Frustrated array of π junctions on the Shastry–Sutherland lattice: moment bootstrap

On the infinite Shastry–Sutherland lattice (a square lattice with orthogonal diagonals in every second square), each site has a phase θ and an integer charge n = −i∂/∂θ. A site has 4 square bonds and 1 diagonal bond. With θ_ij = θ_i − θ_j,
H = ½ Σ n_i² + (1/3) Σ_square cos θ_ij + (2/3) Σ_diagonal cos θ_ij.
Bound the ground-state energy per site, e.

Bounds and proved ranges are rounded outwards (lower ends down, upper ends up). Gaps come from the rounded bounds.

A first lower bound is an uncertainty relation. Let C + iS = −(1/3) Σ_square exp i(θ − θ_j) − (2/3) exp i(θ − θ_diagonal) around a site, so that C² + S² ≤ 4. For A = n − i(0.4)S, A†A ≥ 0 reads n² ≥ 0.4C − 0.16S². A site's energy is at least ½n² − ½C ≥ 0.08C² − 0.3C − 0.32, so e ≥ −0.60125.

Trial states give the upper bounds −0.074 from a mean-field product with |⟨exp iθ⟩| = 0.68; −0.106 from a product of clusters of 4 sites.

The bootstrap works with the moments of a large periodic lattice's ground state, which stays a ground state when averaged over the space group, complex conjugation, the global phase and (θ, n) → (−θ, −n). Let 1 be a neighbour of site 0 across a square bond and 2 be a neighbour across a diagonal bond, with a prime for another such neighbour, and average over the choices. Products are Weyl-ordered. Then
e = ½⟨n²⟩ + (2/3)⟨cos(θ₀ − θ₁)⟩ + (1/3)⟨cos(θ₀ − θ₂)⟩.
Minimizing this under constraints that the ground state obeys gives a lower bound. For any operators O, the matrix ⟨O†O′⟩ is positive (positivity), and ⟨[H, O]⟩ = 0 (stationarity). As no O can lower the energy, the matrix G(O, O′) = ½⟨O†[H, O′] + O′†[H, O]⟩ is positive too (stability). For example,
⟨[H, n₀ exp i(θ₀ − θ₁)]⟩ = 1/6 + ½⟨cos(θ₁ − θ₁′)⟩ + (1/3)⟨cos(θ₁ − θ₂)⟩ − ⟨n₀n₁ cos(θ₀ − θ₁)⟩ + ⟨n₀² cos(θ₀ − θ₁)⟩ − (1/6)⟨cos(2θ₀ − 2θ₁)⟩ − ½⟨cos(2θ₀ − θ₁ − θ₁′)⟩ − (1/3)⟨cos(2θ₀ − θ₁ − θ₂)⟩ = 0
⟨[H, n₀ exp i(θ₀ − θ₂)]⟩ = 1/3 + (2/3)⟨cos(θ₁ − θ₂)⟩ − ⟨n₀n₂ cos(θ₀ − θ₂)⟩ + ⟨n₀² cos(θ₀ − θ₂)⟩ − (1/3)⟨cos(2θ₀ − 2θ₂)⟩ − (2/3)⟨cos(2θ₀ − θ₁ − θ₂)⟩ = 0
G(n, n) = −(2/3)⟨cos(θ₀ − θ₁)⟩ − (1/3)⟨cos(θ₀ − θ₂)⟩
G(exp(iθ), exp(iθ)) = 1/2
G(n exp(iθ), n exp(iθ)) = 1/8 + (3/2)⟨n²⟩ − (2/3)⟨cos(θ₀ − θ₁)⟩ − (1/3)⟨cos(θ₀ − θ₂)⟩
G(exp(iθ), n exp(iθ)) = 1/4 + ⟨n²⟩

The first rung is positivity for the operators 1, n₀, and n_j and exp ±iθ_0j for the 5 neighbours j of site 0. Later rungs add stationarity and stability, which grow with the moments in use, and these groups of operators (not counting any that the first rung has):
phases (17 operators): exp iθ within two steps
far (45 operators): n and exp iθ_ij on bonds with an end within one step
two-step (42 operators): exp iθ_ik for two-step paths ijk that contain site 0
doubles (70 operators): exp 2iθ_ij on bonds at site 0, and exp ±i(θ_ji + θ_jk) for paths ijk that contain site 0
kicks (32 operators): exp iθ_i times 1, n_i, n_j or exp iθ_ij on the same bonds
currents (20 operators): n_i exp ±iθ_ij there
Each dual certificate is checked in interval arithmetic. Its residual is controlled by a priori bounds from ⟨n²⟩ ≤ 2.1, which holds because e is at most the energy of n = 0.

Each row keeps the earlier constraints. Where there was a choice, the first column shows the gap that each candidate would leave, and the best was taken. Gaps to −0.106 are relative to the best trial state's gain over the state n = 0, which is 0.106.
gap if added | added | moments | largest matrix | e ≥ | gap | seconds (other candidates excluded)
– | first rung | 21 | 17 | −0.257 | 142% | 0.02
phases 142%, far 136%, two-step 108%, doubles 94%, kicks 87%, currents 88%, stationarity 142%, stability 142% | kicks | 83 | 32 | −0.198 | 87% | 0.03
phases 83%, far 81%, two-step 81%, doubles 78%, currents 87%, stationarity 86%, stability 86% | doubles | 517 | 87 | −0.189 | 78% | 0.4
phases 75%, far 75%, two-step 71%, currents 68%, stationarity 77%, stability 78% | currents | 544 | 107 | −0.178 | 68% | 0.5
phases 66%, far 62%, two-step 57%, stationarity 66%, stability 66% | two-step | 1001 | 149 | −0.166 | 57% | 2
phases 57%, far 56%, stationarity 56%, stability 57% | far | 1378 | 188 | −0.165 | 56% | 4
phases 56%, stationarity 55%, stability 55% | stationarity | 1378 | 188 | −0.164 | 55% | 4
phases 55%, stability 54% | stability | 2619 | 188 | −0.163 | 54% | 26
– | phases | 2658 | 188 | −0.163 | 54% | 26
The last rung has 190 stationarity equations. Its gap is 60% without currents, 58% without doubles, 58% without two-step, 55% without stationarity, 55% without far, 55% without stability and still 54% without kicks or without phases.

Some optimal moments of the first and last rungs follow. They are uncertified, and quantities at an optimum use their unrounded values. Extremizing a moment on the last rung, with the energy held below the best trial state's, proves a range for it. A dash marks a first-rung moment that isn't in e, or a range that wasn't calculated.
moment | first rung | last rung | proved range
⟨n²⟩ | 0.17 | 0.22 | 0.11 to 0.43
⟨cos(θ₀ − θ₁)⟩ | −0.33 | −0.24 | −0.41 to −0.04
⟨cos(θ₀ − θ₂)⟩ | −0.38 | −0.34 | −0.59 to 0.08
⟨n₀n₁⟩ | – | −0.028 | –
⟨cos(2θ₀ − 2θ₁)⟩ | – | −0.021 | –
At the last optimum, G(exp(iθ), n exp(iθ))² ≤ G(exp(iθ), exp(iθ)) G(n exp(iθ), n exp(iθ)) reads 0.466² ≤ 0.500 × 0.720. In all, −0.163 ≤ e ≤ −0.106. Fitted to the last rung's moments, the operator A ≈ n₀ + 0.26i Σ_square sin θ_0j + 0.5i Σ_diagonal sin θ_0j + 0.014i Σ_square sin 2θ_0j + 0.034i Σ_diagonal sin 2θ_0j has ⟨A†A⟩ = 0.0082 before rounding, against 0.22 for its first term alone, so its square is a nearly tight constraint.

With kicks, doubles, currents, two-step and far added, at other Josephson couplings:
factor | e ≥ | trial state's e | ⟨n²⟩
1/4 | −0.0131 | −0.0082 | 0.003 to 0.065
1/2 | −0.050 | −0.030 | 0.01 to 0.21
2 | −0.468 | −0.384 | 0.13 to 0.82
4 | −1.186 | −1.091 | 0.32 to 1.20